Quantum bond vibrations in a C₂₈H₁₆ skeleton with seven six-membered rings

In a Su–Schrieffer–Heeger model without Coulomb terms, 28 π electrons in all, each of spin ½, move on 28 carbon atoms, bonded along 1–2–3–4–5–6–1, 2–13–12–11–10–3, 4–7–8–9–10, 7–20–19–18–17–8, 9–16–15–14–11, 18–24–25–26–27–28–23–24, 19–21–22–23. The one-electron matrix h has −t on each of the 34 bonds, and each t is the coordinate of its own untruncated oscillator, with the potential (t − 1)²/κ and the quantum ω. In units of an unstrained bond's hopping, κ = 0.5 and ω = 0.2. Enclose the ground energy E, counted from the free oscillators' zero-point energy.

Bounds are rounded outwards (lower ones down, upper ones up), and both terms of a bond's energy are rounded so as to lower it. The tables' gaps come from the printed numbers.

At t = 1, det(x + h) = x²⁸ − 34x²⁶ + 509x²⁴ − 4439x²² + 25148x²⁰ − 97709x¹⁸ + 267891x¹⁶ − 525070x¹⁴ + 736728x¹² − 733075x¹⁰ + 506269x⁸ − 233617x⁶ + 67522x⁴ − 10852x² + 729. The occupied Hückel levels are −2.617, −2.400, −2.042, −2.015, −1.704, −1.468, −1.366, −1.320, −1.178, −1.085, −0.915, −0.749, −0.545, −0.485, which give −39.778. A Lewis structure that doubles 1–6, 2–13, 3–10, 4–5, 7–20, 8–17, 9–16, 11–12, 14–15, 18–19, 21–22, 23–28, 24–25, 26–27, at t = 1.5, gives E ≤ −14·2.5 = −35.

At any geometry the electrons' energy is at least −tr|X|, with X = h − μ, and tr|X| ≤ tr(A + XA⁻¹X)/2 for every matrix A > 0. That is quadratic in the t's, so H lies above a set of softened harmonic oscillators. For μ = 0 and a diagonal A, each atom adds −A/2. A bond gains −ct², with c the mean of 1/A on its two atoms, and its ground energy is −c/(1 − κc) + (ω/2)(√(1 − κc) − 1).
A = 2.1, as in McClelland's bound, gives E ≥ −28·1.05 − 34(0.625 + 0.0128) = −51.0852. Better, take A = 1.9 on the 16 atoms with two bonds and 2.3 on the twelve atoms with three bonds:
nine bonds of type 2–2: c = 10/19, 1 − κc = 14/19, energy −0.7143 − 0.0142
14 bonds of type 2–3: c = 210/437, 1 − κc = 332/437, energy −0.6326 − 0.0129
eleven bonds of type 3–3: c = 10/23, 1 − κc = 18/23, energy −0.5556 − 0.0116
So E ≥ −(16·1.9 + 12·2.3)/2 − 9·0.7285 − 14·0.6455 − 11·0.5672 = −50.8327.

From above, relaxing the bonds to t = 1 + κp, with p the bond order, moves the levels to −3.33, −3.08, −2.64, −2.62, −2.21, −1.92, −1.79, −1.71, −1.53, −1.40, −1.18, −1.01, −0.76, −0.68, at an elastic cost of 5.982. From the unrounded levels, that determinant gives E ≤ −45.742, and mixing in states with one phonon and one electron–hole pair gives E ≤ −45.898 (60 ms). The unrounded levels' HOMO–LUMO gap goes from 0.971 to 1.365. The tables give upper minus lower bound relative to the upper bound's gain over Hückel, here 6.120. The choice A = |X|, with μ at the Fermi level, makes the inequality exact at one geometry. At the relaxed one its diagonal is 1.69, 2.05, 2.00, 2.01, 1.70, 1.78, 2.01, 2.01, 2.01, 2.00, 2.05, 1.71, 1.71, 1.69, 1.78, 1.70, 1.66, 2.01, 2.05, 1.65, 1.71, 1.71, 2.05, 2.01, 1.72, 1.76, 1.77, 1.71. The first two rows are worked above, and each later bound is a separate certificate with a full matrix A.
A | E ≥ | gap
a number | −51.0852 | 85%
by number of bonds | −50.8327 | 81%
|X| with every t ≈ 1.29 | −46.448 | 9.0%
|X| at the relaxed geometry | −46.371 | 7.7%
optimized (20 ms) | −46.362 | 7.6%

At the relaxed geometry the comparison potential touches the true one and is convex, so for classical nuclei that geometry is the global minimum (to 10⁻⁶ in energy). The optimized A leaves frequencies of 0.76 to 0.89 times ω. Against the determinant it loses 0.620, 1.5% of that in the potential's minimum and 98.5% in zero-point energy, while the phonon admixture gains 0.156. Uncertified:
bonds | Hückel p | relaxed t | mean t in the lower bound
1–2, 11–14, 23–28 | 0.58 | 1.29 | 1.29
1–6, 14–15 | 0.69 | 1.35 | 1.34
2–3, 10–11 | 0.53 | 1.27 | 1.27
2–13, 3–10, 11–12 | 0.51 | 1.24 | 1.24
3–4, 9–10 | 0.54 | 1.27 | 1.27
4–5, 9–16 | 0.63 | 1.32 | 1.31
4–7, 8–9 | 0.42 | 1.20 | 1.20
5–6, 15–16 | 0.65 | 1.32 | 1.32
7–8 | 0.53 | 1.27 | 1.26
7–20, 8–17 | 0.64 | 1.33 | 1.32
12–13 | 0.77 | 1.40 | 1.39
17–18 | 0.61 | 1.31 | 1.30
18–19 | 0.52 | 1.27 | 1.26
18–24 | 0.46 | 1.22 | 1.22
19–20 | 0.59 | 1.30 | 1.30
19–21, 22–23 | 0.50 | 1.24 | 1.24
21–22 | 0.78 | 1.40 | 1.39
23–24 | 0.54 | 1.28 | 1.27
24–25 | 0.59 | 1.29 | 1.29
25–26 | 0.70 | 1.35 | 1.35
26–27 | 0.62 | 1.31 | 1.30
27–28 | 0.70 | 1.36 | 1.35

one change | range of relaxed t | E ≥, relaxed A | E ≥, optimized A | E ≤ | gap
ω = 0.03 | as above | −45.837 | −45.837 | −45.768 | 1.2%
ω = 0.3 | as above | −46.685 | −46.664 | −45.965 | 11%
ω = 0.5 | as above | −47.313 | −47.258 | −46.082 | 19%
ω = 1 | as above | −48.882 | −48.682 | −46.314 | 36%
κ = 0.1 | 1.04 to 1.08 | −41.113 | −41.112 | −41.007 | 8.5%
κ = 0.2 | 1.08 to 1.16 | −42.438 | −42.436 | −42.233 | 8.3%
κ = 0.3 | 1.12 to 1.24 | −43.755 | −43.751 | −43.456 | 8.0%
κ = 1.2 | 1.42 to 2.01 | −55.400 | −55.371 | −54.431 | 6.4%
κ = 1.5 | 1.50 to 2.28 | −59.238 | −59.200 | −58.093 | 6.0%